Ground-state conditions that use the Hamiltonian: 6 electrons in 5 orbitals of maleimide with its N–H10 bond stretched to 1.75 Å

Maleimide (C₄H₃NO₂, SMILES O=C1C=CC(=O)N1, with its heavy atoms numbered from the left), with its N–H10 bond stretched from 1.01 to 1.75 Å. Bond lengths in Å: C2–N 1.38. We keep 6 electrons in 5 delocalized RHF/6-31G orbitals, named by their main parts, and freeze the other 44. Filled in the mean field: 1 = σ(C2–N) + σ(N–H10), 2 = σ(C2–N) − σ(N–H10), 3 = p(N). Empty: 4 = σ*(N–H10), 5 = σ*(C2–N).

H = Σ h_pq E_pq + ½ Σ (pq|rs)(E_pq E_rs − δ_qr E_ps), where E_pq = a_p†a_q + b_p†b_q, and a and b annihilate up and down electrons. Our bounds are for this finite model, defined by these rounded integrals, with h_pq = h_qp, (pq|rs) = (qp|rs) = (rs|pq) and all others zero. All energies are in millihartree.
h11 = −3728, h22 = −2932, h33 = −3038, h44 = −2282, h55 = −2342, h12 = −36, h14 = −202, h15 = 411, h24 = 591, h25 = 156, h45 = −31
(11|11) = 745, (11|22) = 479, (11|33) = 557, (11|44) = 395, (11|55) = 666, (22|22) = 536, (22|33) = 467, (22|44) = 492, (22|55) = 438, (33|33) = 585, (33|44) = 386, (33|55) = 505, (44|44) = 560, (44|55) = 352, (55|55) = 674
(12|12) = 67, (13|13) = 72, (14|14) = 36, (15|15) = 137, (23|23) = 29, (24|24) = 150, (25|25) = 48, (34|34) = 16, (35|35) = 23, (45|45) = 20
(11|12) = 61, (11|14) = 37, (11|15) = −80, (11|24) = −145, (11|25) = 4, (11|45) = −24, (22|12) = −43, (22|14) = 42, (22|15) = −66, (22|24) = −75, (22|25) = −46, (22|45) = 23, (33|14) = 46, (33|15) = −104, (33|24) = −139, (33|25) = −45, (33|45) = 11, (44|12) = −57, (44|14) = 26, (44|15) = −66, (44|24) = 29, (44|25) = −28, (44|45) = 26, (55|12) = 78, (55|14) = 13, (55|15) = −24, (55|24) = −134, (55|25) = 12, (55|45) = −20
(12|14) = −33, (12|15) = 26, (12|24) = −6, (12|25) = 17, (12|45) = −7, (13|23) = −18, (13|34) = 18, (13|35) = −25, (14|15) = −32, (14|24) = −40, (14|25) = −9, (14|45) = −6, (15|24) = 37, (15|25) = 56, (15|45) = −18, (23|34) = −19, (23|35) = 2, (24|25) = 26, (24|45) = 3, (25|45) = −25, (34|35) = −5

We want to raise a lower bound on the energy E of the lowest singlet by using that it is an eigenstate, and not just any state. The variational 2-RDM (two-electron reduced density matrix) lower bound, or bootstrap, is a semidefinite program. Its unknowns are the one- and two-body moments (expectation values), and it minimizes ⟨H⟩ under conditions that the true state meets. The moments that it finds, the minimizer, need not be those of any state. They can be taken real, and averaged over spin rotations and the changes of orbitals' signs that leave H unchanged. They obey the sum rules ⟨N⟩ = 6, ⟨E_pq N⟩ = 6⟨E_pq⟩ and ⟨S²⟩ = 0, with ⟨b_p†a_q S₊⟩ = 0 since S₊ = Σ a_p†b_p annihilates a singlet. The usual conditions are ⟨O†O⟩ ≥ 0 for every O that removes two electrons (the P condition), adds two (Q) or moves one (G), and each splits into a singlet and a triplet block by the spin of O. We first tried the removal, attachment and spin-flip conditions below on top of P, Q and G, with thresholds just under the exact ones, but together they closed under 1% of the gap. So, to give them more to do, we start with P and G alone. At each step we try further conditions, going on to larger ones, up to a limit, if none gains much. We shortlist them by their results, and from that list keep the cheapest that gains at least half as much as the best.

For orbital 1, say, α1 = a1†a1, β1 = b1†b1, α1′ = 1 − α1, n1 = E11, m1 = 2 − n1, S1 is its spin, and z1, s1 and d1 project on zero, single and double occupation. A configuration lists the number of electrons in each orbital. The upper bound comes from a trial state, here the lowest singlet eigenvector, at −11904.054. Its main configurations, with their weights rounded down, are 22200 94.8%, 20220 3.7%, 21210 0.33%, 02202 0.27%, 11220 0.26%, 11202 0.13%. Numbers are computed in floating point unless they are called proved. Proved bounds are rounded outwards. Unproved energies and gains can be off by 1 in their last digit, as we round them so that they add up. Working uses the printed numbers, an expectation value given without working uses the unrounded moments, and a 0 may be a small number rounded.

If O takes the state into sectors whose energies are all at least E + Δ, then ⟨O†[H, O]⟩ ≥ Δ⟨O†O⟩. With O a combination of single annihilators (removal) or creators (attachment), this is a matrix condition on the two-body moments, as in the extended Koopmans theorem. For spin flips, O is a combination of the a_p†b_q, and we add the same inequality for O†, which cancels the three-body terms.

We need proved thresholds Δ. The trial state proves E ≤ −11904.053, and P, Q and G prove these bounds on the neighbouring sectors, all rounded outwards.
Removing an electron gives a doublet, at least −11439.208. So removal energies are at least −11439.208 − (−11904.053) ≥ 464.
Adding an electron gives a doublet, at least −11819.496. So attachment energies are at least −11819.496 − (−11904.053) ≥ 84.
Flipping a spin gives a triplet, at least −11737.709. So spin-flip energies are at least −11737.709 − (−11904.053) ≥ 166.

Step 1. P and G give −11908.917, which leaves a gap of 4.863. We show a few of the moments, rounded, in units of 10⁻⁴. We mostly pick ones that differ a lot from the trial state's, or that a test below depends on.
moment | meaning | trial state | minimizer
m3 | holes in p(N) | 6 | 91
m3n4 | holes in p(N) times electrons in σ*(N–H10) | 7 | 146
S2·S3 | spin correlation of orbital 2 and p(N) | 0 | −37
E32² | a pair from orbital 2 to p(N) | 46 | −184
E41² | a pair from orbital 1 to σ*(N–H10) | −329 | −999
E51² | a pair from orbital 1 to σ*(C2–N) | −1088 | −1278
E23E43 | electrons from p(N) to orbital 2 and from p(N) to σ*(N–H10) | 10 | 161
Against the trial state, the minimizer changes the terms of H that move no electrons by +8.74. Among the others, it saves most on moving a pair from orbital 1 to σ*(C2–N) (−2.61), then a pair from orbital 1 to σ*(N–H10) (−2.41), then a pair from orbital 2 to σ*(N–H10) (−1.92).
With K = n4 + n5 electrons excited, ⟨K(K − 1)⟩/⟨K⟩ would be 1 for double excitations alone. It is 0.98 in the trial state and 1.17 in the minimizer, whose excitations come in larger bunches.

The largest Δ at which each condition holds in the trial state is 529 for removal, 99 for attachment and 176 for spin flips, and in the minimizer 534, 103 and −12. That leaves out the eigenvectors of the right-hand side's matrix with eigenvalues under 0.0001.

At each step we search separately for broken removal, attachment and spin-flip inequalities, and reserve up to two numbered tests for them in this step, and up to one in each later step, even if other kinds of test promise more. To find the other numbered tests, we scan thousands of simple inequalities at the minimizer, and pick a few that it breaks, favouring short ones with a large estimated gain.

(1) This tests the energy of flipping a spin in p(N), with O = a3†b3. We write out the commutator's largest terms, with the moments as plain numbers, and add the others last.
⟨[O†, [H, O]]⟩ = ⟨(232/3) S2·S3 + (152/3) E43E32 + (128/3) S3·S4 + 48 E23E31 − (76/3) E42m3 + 192 S1·S3 − (100/3) E51m3 + …⟩ = (232/3)(−0.0037) + (152/3)(0.0038) + (128/3)(−0.0019) + 48(0.0016) − (76/3)(−0.0029) + 192(−0.0003) − (100/3)(−0.0009) + (−0.03) ≈ −0.08
⟨O†O + OO†⟩ = ⟨m3 − 2 z3⟩ = 0.0078
With Δ = 166, ⟨[O†, [H, O]]⟩ − Δ⟨O†O + OO†⟩ = −0.08 − 166(0.0078) ≈ −1.37, which is impossible. The trial state gives 0.

(2) This tests the amplitude for moving two electrons from p(N) to orbital 2 and σ*(N–H10) with the Q operators u = a2†b4†, v = a3†b3† and w = a2†b2†.
⟨u†u⟩ = ⟨α2′β4′⟩ = ⟨α2′ − α2′β4⟩ = 475 − 432 = 43
⟨v†v⟩ = ⟨α3′β3′⟩ = 7
⟨w†w⟩ = ⟨α2′β2′⟩ = 400
⟨u†v⟩ = ⟨a2†b4†b3a3⟩ = 81
⟨u†w⟩ = ⟨−b4†b2α2′⟩ = 87
⟨v†w⟩ = ⟨a3†b3†b2a2⟩ = −92
For O = 3u − 3v − w, ⟨O†O⟩ = 9(43) + 9(7) + 400 − 18(81) − 6(87) + 6(−92) = −1682, which is impossible. The trial state gives 321. Mixing in 1682/2003 ≈ 84% of the trial state would repair it, so alone it can close at most that much of the gap.

Erdahl's T1 condition is ⟨O†O + OO†⟩ ≥ 0 for any sum O of products of three annihilators. The three-body terms cancel. T2 is like T1, but for products of a creator followed by two annihilators. Braces limit O to some orbitals. Doublet or quartet limits O to that spin.
A condition's cost is its number of Lagrange multipliers: one for an equation or inequality, and r(r + 1)/2 for each spin block with r rows, which makes 1000 for P, Q and G. Its least eigenvalue is that of its matrix at the current minimizer, in the moments' units, with a row for each distinct product of operators. Its gain is the rise in the bound when we add it and solve again.
To search for good orbitals for a type of condition, we estimate the gains of many choices, solve with up to three of the most promising, and list the best. Other candidates may just take the orbitals of a numbered test. In all we solve with 12 conditions, and list 10.
condition | cost | least eigenvalue | gain
(1) alone | 1 | – | 0.249
(2) alone | 1 | – | 0.648
attachment energies ≥ 84 | 15 | – | 0.000
removal energies ≥ 464 | 15 | – | 0.000
quartet T2 on {1,2,4} | 45 | −144 | 1.100
triplet Q | 55 | −11 | 0.171
quartet T1 | 55 | −11 | 0.171
(2) for every choice of orbitals | 60 | – | 0.779
singlet Q | 120 | −307 | 3.661
spin-flip energies ≥ 166 | 325 | – | 0.809
We keep singlet Q, and the gap falls to 1.202.

Step 2. The unit is now 10⁻⁵.
moment | meaning | trial state | minimizer
d5 | σ*(C2–N) doubly occupied | 499 | 561
m3 | holes in p(N) | 62 | 243
z3 | p(N) empty | 31 | 99
m3n4 | holes in p(N) times electrons in σ*(N–H10) | 66 | 463
E52² | a pair from orbital 2 to σ*(C2–N) | −4227 | −5331

(3) This tests the amplitude for moving an electron from orbital 1 to orbital 2 with the T2 operators u = b1†a1a2, v = b5†a1a5 and w = b5†a4a5, writing (u,v) for ⟨u†v + vu†⟩.
(u,u) = ⟨α1β1′α2 + α1′β1α2′⟩ = ⟨β1′ − α1′β1′ + α1′α2′ − β1′α2′⟩ = 674 − 435 + 55 − 268 = 26
(v,v) = ⟨α1α5β5′ + α1′α5′β5⟩ = ⟨α5 − α1′α5 + α1′β5 − α5β5⟩ = 673 − 479 + 430 − 561 = 63
(w,w) = ⟨α4α5β5′ + α4′α5′β5⟩ = ⟨β5 + α4α5 − α4β5 − α5β5⟩ = 673 + 149 − 232 − 561 = 29
(u,v) = ⟨−a2†b5†b1a5⟩ = −69
(u,w) = 0
(v,w) = ⟨a4†a1α5 − a4†a1β5⟩ = −4 − 16 = −20
For O = 2u + 2v + w, (O,O) = 4(26) + 4(63) + 29 + 8(−69) + 4(0) + 4(−20) = −247, which is impossible. The trial state gives 102. So alone it can close at most 247/349 ≈ 71% of the gap.

(4) W = 3 S3·S4 − 5 S1·S3 vanishes unless p(N) has an unpaired electron. If only orbital 4 has one too, W ≥ −9/4, and if only 1 has, W ≥ −5/4. If both have, W is −½ in the quartet and −3 or 4 in the doublets. So W ≥ −3 s3.
⟨3 s3 + 3 S3·S4 − 5 S1·S3⟩ = 3(46) + 3(−43) − 5(24) = −111, which is impossible. The trial state gives 0.

The stability condition is ⟨[O†, [H, O]]⟩ ≥ 0 for every combination O of the E_pq, which keeps N and S and so can't lower the energy.
We solve with 14 conditions, and list 10.
condition | cost | least eigenvalue | gain
(3) alone | 1 | – | 0.071
(3) with any coefficients | 6 | −30 | 0.084
quartet T1 on {1,2,4,5} | 10 | −26 | 0.012
attachment energies ≥ 84 | 15 | – | 0.000
removal energies ≥ 464 | 15 | – | 0.000
quartet T2 on {1,2,4} | 45 | −53 | 0.234
triplet Q | 55 | −62 | 0.164
(4) for every choice of orbitals | 60 | – | 0.012
stability condition | 325 | – | 0.000
spin-flip energies ≥ 166 | 325 | – | 0.000
The last addition has cut the gain of spin-flip energies ≥ 166 from 0.809 to 0.000. We keep quartet T2 on {1,2,4}, and the gap falls to 0.968.

Step 3. The unit is now 10⁻⁴.
moment | meaning | trial state | minimizer
d5 | σ*(C2–N) doubly occupied | 50 | 55
m3 | holes in p(N) | 6 | 23
m1n5 | holes in orbital 1 times electrons in σ*(C2–N) | 168 | 181
n4n5 | electrons in σ*(N–H10) times electrons in σ*(C2–N) | 33 | 87
E41² | a pair from orbital 1 to σ*(N–H10) | −329 | −449

(5) This tests the amplitude for moving an electron from σ*(N–H10) to σ*(C2–N) with the T2 operators u = b5†a1a5, v = b5†a4a5, w = b4†a1a5 and x = b5†a1a4.
(u,u) = ⟨α1α5β5′ + α1′α5′β5⟩ = ⟨α5 − α1′α5 + α1′β5 − α5β5⟩ = 67 − 48 + 43 − 55 = 7
(v,v) = ⟨α4α5β5′ + α4′α5′β5⟩ = ⟨β5 + α4α5 − α4β5 − α5β5⟩ = 67 + 18 − 26 − 55 = 4
(w,w) = ⟨α1β4′α5 + α1′β4α5′⟩ = ⟨α5 + α1′β4 − α1′α5 − β4α5⟩ = 67 + 33 − 48 − 26 = 26
(x,x) = ⟨α1α4β5′ + α1′α4′β5⟩ = ⟨α4 − α1′α4 + α1′β5 − α4β5⟩ = 442 − 34 + 43 − 26 = 425
(u,v) = ⟨a4†a1α5 − a4†a1β5⟩ = 0 − 3 = −3
(u,w) = ⟨b5†b4α1′ − b5†b4α5⟩ = −10 − 2 = −12
(u,x) = ⟨a5†a4 − a5†a4α1′ − a5†a4β5⟩ = 38 − (−19) − 2 = 55
(v,w) = ⟨−a4†b4†b5a1⟩ = −5
(v,x) = ⟨−a5†a1α4 + a5†a1β5⟩ = −(−9) + 2 = 11
(w,x) = ⟨−a5†b5†b4a4⟩ = −45
For O = 8u + 5v + 2w − x, (O,O) = 64(7) + 25(4) + 4(26) + 425 + 80(−3) + 32(−12) − 16(55) + 20(−5) − 10(11) − 4(−45) = −457, which is impossible. The trial state gives 236. So alone it can close at most 457/693 ≈ 66% of the gap.

(6) This tests the amplitude for moving an electron from orbital 1 to orbital 2 with the T1 operators u = a1b1a5, v = b1a2a5, w = a3b3a5 and x = a1b1a4.
(u,u) = ⟨α1β1α5 + α1′β1′α5′⟩ = ⟨α5 + α1′β1′ − α1′α5 − β1′α5⟩ = 67 + 43 − 48 − 43 = 19
(v,v) = ⟨β1α2α5 + β1′α2′α5′⟩ = ⟨α5 + β1′α2′ − β1′α5 − α2′α5⟩ = 67 + 29 − 43 − 27 = 26
(w,w) = ⟨α3β3α5 + α3′β3′α5′⟩ = ⟨α5 + α3′β3′ − α3′α5 − β3′α5⟩ = 67 + 8 − 9 − 10 = 56
(x,x) = ⟨α1β1α4 + α1′β1′α4′⟩ = ⟨α4 + α1′β1′ − α1′α4 − β1′α4⟩ = 442 + 43 − 34 − 33 = 418
(u,v) = ⟨a2†a1β1′ − a2†a1α5⟩ = −2 − (−23) = 21
(u,w) = ⟨a3†b3†b1a1⟩ = 17
(u,x) = ⟨a5†a4 − a5†a4α1′ − a5†a4β1′⟩ = 38 − (−19) − (−10) = 67
(v,w) = ⟨−a3†b3†b1a2⟩ = 3
(v,x) = ⟨−a2†a5†a4a1⟩ = 57
(w,x) = 0
For O = 11u − 6v − 3w − x, (O,O) = 121(19) + 36(26) + 9(56) + 418 − 132(21) − 66(17) − 22(67) + 36(3) + 12(57) + 6(0) = −419, which is impossible. The trial state gives 392. So alone it can close at most 419/811 ≈ 52% of the gap.

Three sets in braces give the orbitals for each of O's three factors. We can ask that a few orbitals have a positive reduced density matrix, with only the electron numbers and spins that the other orbitals can complete. Its higher moments are new unknowns, shared with any other condition on those orbitals. A density matrix has a row for each allowed state. Higher moments are chosen to make the least eigenvalue as large as possible, even where kept conditions share them.
We solve with 21 conditions, and list 12. From a long list like this one we also drop some at random, but never the best of all.
condition | cost | least eigenvalue | gain
(5) alone | 1 | – | 0.049
(6) alone | 1 | – | 0.034
(6) with any coefficients | 10 | −2.7 | 0.036
attachment energies ≥ 84 | 15 | – | 0.000
removal energies ≥ 464 | 15 | – | 0.000
quartet T2 on {1,4,5} | 45 | −7.0 | 0.102
quartet T1 | 55 | −5.9 | 0.084
triplet Q | 55 | −5.9 | 0.084
(5) for every choice of orbitals | 60 | – | 0.049
quartet T2 on {1,2,4,5}†{1,5}{2,5} | 78 | −7.1 | 0.330
density matrix of {1,4,5} | 91 | −1.3 | 0.243
spin-flip energies ≥ 166 | 325 | – | 0.035
The last addition has raised the gain of spin-flip energies ≥ 166 from 0.000 to 0.035. We keep quartet T2 on {1,2,4,5}†{1,5}{2,5}, and the gap falls to 0.638.

Step 4. The unit is now 10⁻⁵.
moment | meaning | trial state | minimizer
m3 | holes in p(N) | 62 | 192
m1n5 | holes in orbital 1 times electrons in σ*(C2–N) | 1675 | 1781
m2n5 | holes in orbital 2 times electrons in σ*(C2–N) | 817 | 1008
n4n5 | electrons in σ*(N–H10) times electrons in σ*(C2–N) | 325 | 720
E52² | a pair from orbital 2 to σ*(C2–N) | −4227 | −4968
Against the trial state, the minimizer changes the terms of H that move no electrons by +0.91. Among the others, it saves most on moving a pair from orbital 2 to σ*(C2–N) (−0.36), then a pair from p(N) to σ*(C2–N) (−0.31), then two electrons from orbitals 1 and 2 to σ*(N–H10) and σ*(C2–N) (−0.31).

(7) This tests the amplitude for moving an electron from orbital 1 to orbital 2 with the T1 operators u = a1b1a5, v = b1a2a5, w = a3b3a5 and x = a2b2a5.
(u,u) = ⟨α1β1α5 + α1′β1′α5′⟩ = ⟨α5 + α1′β1′ − α1′α5 − β1′α5⟩ = 157
(v,v) = ⟨β1α2α5 + β1′α2′α5′⟩ = ⟨α5 + β1′α2′ − β1′α5 − α2′α5⟩ = 236
(w,w) = ⟨α3β3α5 + α3′β3′α5′⟩ = ⟨α5 + α3′β3′ − α3′α5 − β3′α5⟩ = 570
(x,x) = ⟨α2β2α5 + α2′β2′α5′⟩ = ⟨α5 + α2′β2′ − α2′α5 − β2′α5⟩ = 4044
(u,v) = ⟨a2†a1β1′ − a2†a1α5⟩ = 183
(u,w) = ⟨a3†b3†b1a1⟩ = 159
(u,x) = ⟨a2†b2†b1a1⟩ = 455
(v,w) = ⟨−a3†b3†b1a2⟩ = 22
(v,x) = ⟨b2†b1α2′ − b2†b1α5⟩ = 785
(w,x) = ⟨a3†b3†b2a2⟩ = 306
For O = 8u − 8v − 2w + x, (O,O) = 64(157) + 64(236) + 4(570) + 4044 − 128(183) − 32(159) + 16(455) + 32(22) − 16(785) − 4(306) = −2836, which is impossible. The trial state gives 1266. So alone it can close at most 2836/4102 ≈ 69% of the gap.

We solve with 20 conditions, and list 12.
condition | cost | least eigenvalue | gain
(7) alone | 1 | – | 0.048
quartet T1 on {1,2,4,5} | 10 | −4.3 | 0.001
removal energies ≥ 464 | 15 | – | 0.000
attachment energies ≥ 84 | 15 | – | 0.000
quartet T2 on {1,4,5} | 45 | −43 | 0.058
triplet Q | 55 | −26 | 0.068
density matrix of {1,4,5} | 91 | −8.7 | 0.131
(7) for every choice of orbitals | 120 | – | 0.048
T1 on {1,2,4,5} | 220 | −99 | 0.281
density matrices of {1,2,5}, {1,4,5} and {2,4,5} | 273 | −8.7 | 0.323
quartet T2 on {1,2,4,5} | 300 | −112 | 0.528
spin-flip energies ≥ 166 | 325 | – | 0.048
The last addition has raised the gain of spin-flip energies ≥ 166 from 0.035 to 0.048. We keep T1 on {1,2,4,5}, and the gap falls to 0.357.

Step 5.
moment | meaning | trial state | minimizer
m3 | holes in p(N) | 62 | 159
m3n5 | holes in p(N) times electrons in σ*(C2–N) | 61 | 224
E53² | a pair from p(N) to σ*(C2–N) | −2260 | −3693
E54m2 | an electron from σ*(N–H10) to σ*(C2–N), times holes in orbital 2 | 1698 | 1749
E51E14 | electrons from orbital 1 to σ*(C2–N) and from σ*(N–H10) to orbital 1 | −535 | −555

(8) This tests the amplitude for moving an electron from σ*(N–H10) to σ*(C2–N) with the T2 operators u = b1†a1a2, v = b4†a2a4, w = b5†a2a4 and x = b2†a1a5.
(u,u) = ⟨α1β1′α2 + α1′β1α2′⟩ = ⟨β1′ − α1′β1′ + α1′α2′ − β1′α2′⟩ = 64
(v,v) = ⟨α2α4β4′ + α2′α4′β4⟩ = ⟨α4 − α2′α4 + α2′β4 − α4β4⟩ = 86
(w,w) = ⟨α2α4β5′ + α2′α4′β5⟩ = ⟨α4 − α2′α4 + α2′β5 − α4β5⟩ = 289
(x,x) = ⟨α1β2′α5 + α1′β2α5′⟩ = ⟨α1′ − α1′β2′ − α1′α5 + β2′α5⟩ = 142
(u,v) = ⟨a1†b4†b1a4⟩ = 22
(u,w) = ⟨a1†b5†b1a4⟩ = −108
(u,x) = ⟨−a5†b1†b2a2⟩ = 24
(v,w) = ⟨b5†b4α2′ − b5†b4α4⟩ = 60
(v,x) = 0
(w,x) = 0
For O = 6u − 3v + 3w − x, (O,O) = 36(64) + 9(86) + 9(289) + 142 − 36(22) + 36(−108) − 12(24) − 18(60) + 6(0) − 6(0) = −227, which is impossible. The trial state gives 127.

We solve with 10 conditions, and list 8.
condition | cost | least eigenvalue | gain
(8) with any coefficients | 10 | −4.7 | 0.006
attachment energies ≥ 84 | 15 | – | 0.000
removal energies ≥ 464 | 15 | – | 0.000
triplet Q | 55 | −14 | 0.041
quartet T1 | 55 | −14 | 0.041
(8) for every choice of orbitals | 120 | – | 0.005
quartet T2 on {1,2,4,5} | 300 | −22 | 0.247
spin-flip energies ≥ 166 | 325 | – | 0.002
We keep quartet T2 on {1,2,4,5}, and the gap falls to 0.110.

How much does the threshold matter? The least spin-flip energy, from the sectors' lowest eigenvalues, is 171.0. We impose the spin-flip condition with several thresholds, valid or not.
Δ | bound at the start | with our other additions
66 | −11908.754 | −11904.159
166 | −11908.108 | −11904.159
181 | −11907.510 | −11904.119
226 | over 100 above the trial state | over 100 above the trial state
276 | over 100 above the trial state | over 100 above the trial state
From Δ = 226 on, a result lies above the trial state's −11904.054. So a threshold that is only guessed can give a false bound.

T2′ extends T2 by letting each of its two squares add its own single annihilators, on any of the same orbitals, to O.
Our five additions cost 763. Leaving out each addition in turn would lose 2.130, 0.000, 0.000, 0.000 and 0.247. So T1 on {1,2,4,5}, for one, could now be dropped. For comparison, P, Q and G leave 1.038 alone, or 0.000 with all of T2′.

For the conditions that we kept, the Lagrange multipliers write H as a constant plus terms with nonnegative expectation values (a sum-of-squares certificate, too long to print). Rounding them and the trial state, checking in exact arithmetic and rounding the result outwards proves −11904.164 ≤ E ≤ −11904.053.
Evaluating the certificate in the trial state shows where the remaining gap is, rounded so as to add up: 0.008 in P, 0.055 in G, 0.018 in singlet Q and 0.029 in quartet T2 on {1,2,4,5}. The other conditions have under 0.001 each.